Finite-size gap criteria for a spin-1 chain with a polarized valence bond

On an infinite chain with the spin-1 states |+⟩, |0⟩, |−⟩, Ω has amplitudes ⋯A(s₁)A(s₂)⋯, where
A(+) = [[0,1], [0,0]]
A(0) = [[1,0], [0,2]]
A(−) = [[0,0], [−1,0]]
In H = Σhᵢ, each h projects 2 adjacent sites on the kernel of their density matrix in Ω. Bound the bulk gap Δ.

All bounds are rounded outwards (lower ones down, upper ones up). The percentage width comes from the printed bounds, as does the percentage after “at least”, which is rounded down.

The entries of A(s₁)A(s₂) give the 2-site states that occur in Ω:
(1,1): −|+−⟩ + |00⟩
(1,2): 2|+0⟩ + |0+⟩
(2,1): −2|0−⟩ − |−0⟩
(2,2): 4|00⟩ − |−+⟩
They span 4 of 9 dimensions. Products of length 2 span all 2×2 matrices and 3 sites have exactly 4 zero-energy states. So on any longer stretch those differ only by their end indices, and Ω is the infinite chain's only one. The range of h is the orthogonal complement, spanned by these orthogonal vectors (squared norms in brackets):
φ₁ = |++⟩ (1)
φ₂ = |−−⟩ (1)
φ₃ = |+0⟩ − 2|0+⟩ (5)
φ₄ = |+−⟩ + |00⟩ + 4|−+⟩ (18)
φ₅ = |0−⟩ − 2|−0⟩ (5)

H² is H plus anticommutators, and only those of overlapping terms can be negative. Projectors obey {h₁,h₂} ≥ −c(h₁ + h₂), where c² is the largest eigenvalue x < 1 of h₁h₂. Its distinct blocks with such an x above 0, with the inner products of the unnormalized vectors:
φ₁|0⟩, φ₃|+⟩ against |0⟩φ₁, |+⟩φ₃: [[0,1], [−2,−2]]; (25x − 4)(x − 1) = 0; x = 4/25
φ₁|−⟩, φ₃|0⟩, φ₄|+⟩ against |−⟩φ₁, |0⟩φ₃, |+⟩φ₄: [[0,0,1], [0,−2,1], [4,−2,4]]; (81x − 4)(25x − 4)(x − 1) = 0; x = 4/25
φ₃|−⟩, φ₄|0⟩, φ₅|+⟩ against |−⟩φ₃, |0⟩φ₄, |+⟩φ₅: [[0,−2,1], [4,1,−2], [4,4,0]]; (x − 1)(202500x² − 25825x + 784) = 0; x = 0.0777
So c ≤ 2/5: H² ≥ (1 − 2c)H gives Δ ≥ 1/5.

Finite-size criteria. Let εₘ be the least nonzero level of m consecutive terms. Here ε₆ ≥ 0.3032, so for weights wⱼ the translates of (Σwⱼhⱼ)² sum to at least ε₆(Σwⱼ)²H/6, by Cauchy–Schwarz. That sum counts the products of terms n apart with weight qₙ = Σwⱼwⱼ₊ₙ. Compared with q₁H², it lacks only products of commuting terms, which are ≥ 0, and h² = h bounds its excess.
Knabe's flat weights: w = (1, 1, 1, 1, 1, 1), q = (6, 5, 4, 3, 2, 1), so 5H² + H ≥ (6²/6)·0.3032H, and Δ ≥ 0.163.
Gosset and Mozgunov's j(m + 1 − j): w = (3, 5, 6, 6, 5, 3), q = (140, 126, 96, 61, 30, 9), so 126H² + 14H ≥ (28²/6)·0.3032H, and Δ ≥ 0.203.

The transfer map E(X) = ΣA(s)XA(s)ᵀ is [[1,1], [1,4]] on X₁₁,X₂₂ and 2 on X₁₂ (likewise transposed). From (x − 2)²(x² − 5x + 3) = 0 its top eigenvalue is λ = (5 + √13)/2, with left eigenvector L = diag(1, 3.303) and right R = diag(1, 3.303). The next in modulus is 2, so the correlation length is 1.31.

Upper bound. Superpose, with phases zˣ = e^(ikx), the states in which site x has B in place of A, where B(+) = e₂₂, B(0) = e₂₁, B(−) = 0 in matrix units eᵢⱼ. A term of H feels only the copies with B under it, and each φ with N ≠ 0 contributes (from unrounded λ, L and R, here and below):
φ | N = ⟨φ|BA + zAB⟩ | tr(N†LNR)/‖φ‖²
φ₁ | ze₁₂ | 3.3028
φ₃ | ze₁₁ − 4ze₂₂ | 35.107
φ₄ | 2ze₂₁ | 0.73395
The sum 39.14, over λ²tr(LR) = 220.5, is the energy per site: 0.1775 at k = 0. Copies 0,1,2,3 sites apart overlap by 0.277, 0.129, 0.0599, 0.0279, and the Fourier sum of all overlaps is the squared norm per site, 0.7591. So Δ ≤ 0.234. The single mode Σₓe^(ikx)(Oₓ − ⟨O⟩)Ω with O = |0⟩⟨+| and k = 0 gives 0.272. Optimizing B on 1, 2, 3, 4, 5 sites (8, 24, 72, 216, 648 parameters, 2 s) gives Δ ≤ 0.2339, 0.2328, 0.2326, 0.2326, 0.2326 at k = 0.

The lower bounds from each length follow. A semidefinite program also finds a γ for which H² − γH splits into positive m-term pieces and positive distant products, so Δ ≥ γ.
m | largest matrix | εₘ ≥ | Knabe | Gosset–Mozgunov | unknowns in the program | γ | seconds
2 | 7 | 3/5 | 1/5 | 1/5 | 5 | 0.200 | 0.03
3 | 19 | 0.4434 | 0.1651 | 0.199 | 59 | 0.2239 | 0.05
4 | 51 | 0.3689 | 0.158 | 0.201 | 525 | 0.2301 | 0.2
5 | 141 | 0.3280 | 4/25 | 0.2025 | – | not run | 0.05
6 | 393 | 0.3032 | 0.163 | 0.203 | – | not run | 0.3

So 0.2301 ≤ Δ ≤ 0.2326, a width of 1.1% of the upper bound. The level ε₆ exceeds Δ by at least 30%.

Multiplying A(0) by t and rebuilding h gives these brackets, from γ on 4 terms and B on 4 sites:
t | correlation length | Δ
1/3 | 1.78 | 0.119 to 0.121
1/2 | 0.820 | 0.425 to 0.426
1 | 1.31 | 0.230 to 0.233
2 | 1.43 | 0.202 to 0.203
3 | 1.44 | 0.200 to 0.201